The transverse-field Ising model on a 10-site fragment of the body-centred cubic lattice, at Γ = 3

With Pauli matrices on 10 sites, H = C − Γ Σ Xᵢ and C = Σ J ZᵢZⱼ over 14 bonds:
J = 1 on 1–3, 1–5, 2–4, 2–6, 3–7, 3–8, 4–7, 4–9, 4–10, 5–7, 5–8, 5–10, 6–9, 6–10
Bound the lowest energy E₀.

Bounds are rounded outwards (lower ones down, upper ones up), and the values g(b) are rounded down before they are summed. Errors come from the printed bounds.

C is least, −14, in 2 configurations, such as {3,4,5,6} down. So −14 − 10×3 = −44 ≤ E₀ ≤ −30, the energy with every X = 1. Give each site half of its bonds' energy, of size at most ½Σ|J|. Xᵢ anticommutes with that, so E₀ ≥ −4×√(3² + 1²) − 4×√(3² + 1.5²) − 2×√(3² + 2²) ≥ −33.277.

No off-diagonal element is positive, so E₀ ≥ min Hψ/ψ over configurations, for any ψ > 0 (Barta). Take ψ = r^(C/2) with r = 0.852. If flipping site i raises C by 2bᵢ, then Hψ/ψ = Σ g(bᵢ) with g(b) = −b/2 − 3×0.852ᵇ, which is at least −3.581 at b = 4, −3.356 at 3, −3.178 at 2, −3.056 at 1, −3 at 0, −3.022 at −1, −3.133 at −2, −3.351 at −3, −3.694 at −4. The worst configuration at each value of C:
C | configurations | down spins of the worst | Hψ/ψ
−14 | 2 | {3,4,5,6} | 2g(4) + 4g(3) + 4g(2) ≥ −33.298
−10 | 10 | {1,3,4,5,6} | g(4) + 3g(3) + 4g(2) + g(1) + g(−2) ≥ −32.55
−8 | 24 | {3,4,5} | 2g(4) + 2g(3) + 2g(2) + g(1) + 2g(0) + g(−3) ≥ −32.637
−6 | 54 | {3,4,6} | g(4) + 2g(3) + 2g(2) + 2g(1) + 2g(0) + g(−4) ≥ −32.455
−4 | 96 | {1,3…7} | 2g(3) + 4g(2) + g(0) + g(−1) + g(−2) + g(−3) ≥ −31.93
−2 | 190 | {4,5} | 2g(4) + 2g(1) + 4g(0) + 2g(−3) ≥ −31.976
0 | 272 | {3,5} | g(4) + g(3) + 2g(2) + g(1) + g(−1) + 2g(−2) + g(−3) + g(−4) ≥ −32.682
2 | 190 | {3,6} | 2g(3) + 4g(0) + 2g(−1) + 2g(−4) ≥ −32.144
4 | 96 | {1,3,5} | 2g(2) + 2g(1) + g(−1) + 3g(−2) + g(−3) + g(−4) ≥ −31.934
6 | 54 | {1,8} | 2g(2) + g(1) + g(0) + 2g(−2) + 3g(−3) + g(−4) ≥ −32.425
8 | 24 | {3} | g(3) + 2g(0) + g(−1) + 2g(−2) + 2g(−3) + 2g(−4) ≥ −32.734
10 | 10 | {1} | g(2) + g(−1) + 4g(−2) + 3g(−3) + g(−4) ≥ −32.479
14 | 2 | {} | 4g(−2) + 4g(−3) + 2g(−4) ≥ −33.324
So Barta's bound is E₀ ≥ −33.324.

The eigenvector certifies −31.28403 ≤ E₀ ≤ −31.28402. It has mean X ≈ 0.95, and weight ≈ 0.026 on the 2 minima of C. Optimized Barta and Rayleigh bounds, with sizes counted after symmetry, and errors from that upper end relative to the 1.28402 that it gains below −30:
  log ψ ∝ C (1 parameter): −33.302 (157%) and −31.246 (3.0%)
  a weight per bond (5 parameters): −33.229 (151%) and −31.246 (3.0%)
  + ZᵢZⱼ at distance 2 (12 parameters): −31.639 (28%) and −31.2820 (0.16%)
  + all ZᵢZⱼ (17 parameters): −31.421 (11%) and −31.28367 (0.027%)
  + any function of each bᵢ (21 parameters): −31.339 (4.3%) and −31.28390 (<0.01%)
Minimizing ⟨H⟩ subject only to ⟨O†O⟩ ≥ 0 needs no enumeration. It gives −31.339 (4.3%; 55 moments) with O spanned by 1 and single Paulis, −31.339 (4.3%; 103 moments) with bond ZZ too and −31.2856 (0.12%; 525 moments, 0.2 s) with all bond strings.

The two simple lower bounds at other fields, each retuned:
Γ | anticommutation ≥ | r | Barta ≥ | E₀ ≤
0.25 | −14.24 | 0.45 | −14.32 | −14.11
1 | −17.35 | 0.675 | −17.47 | −15.92
10 | −101.05 | 0.9514 | −101.05 | −100.35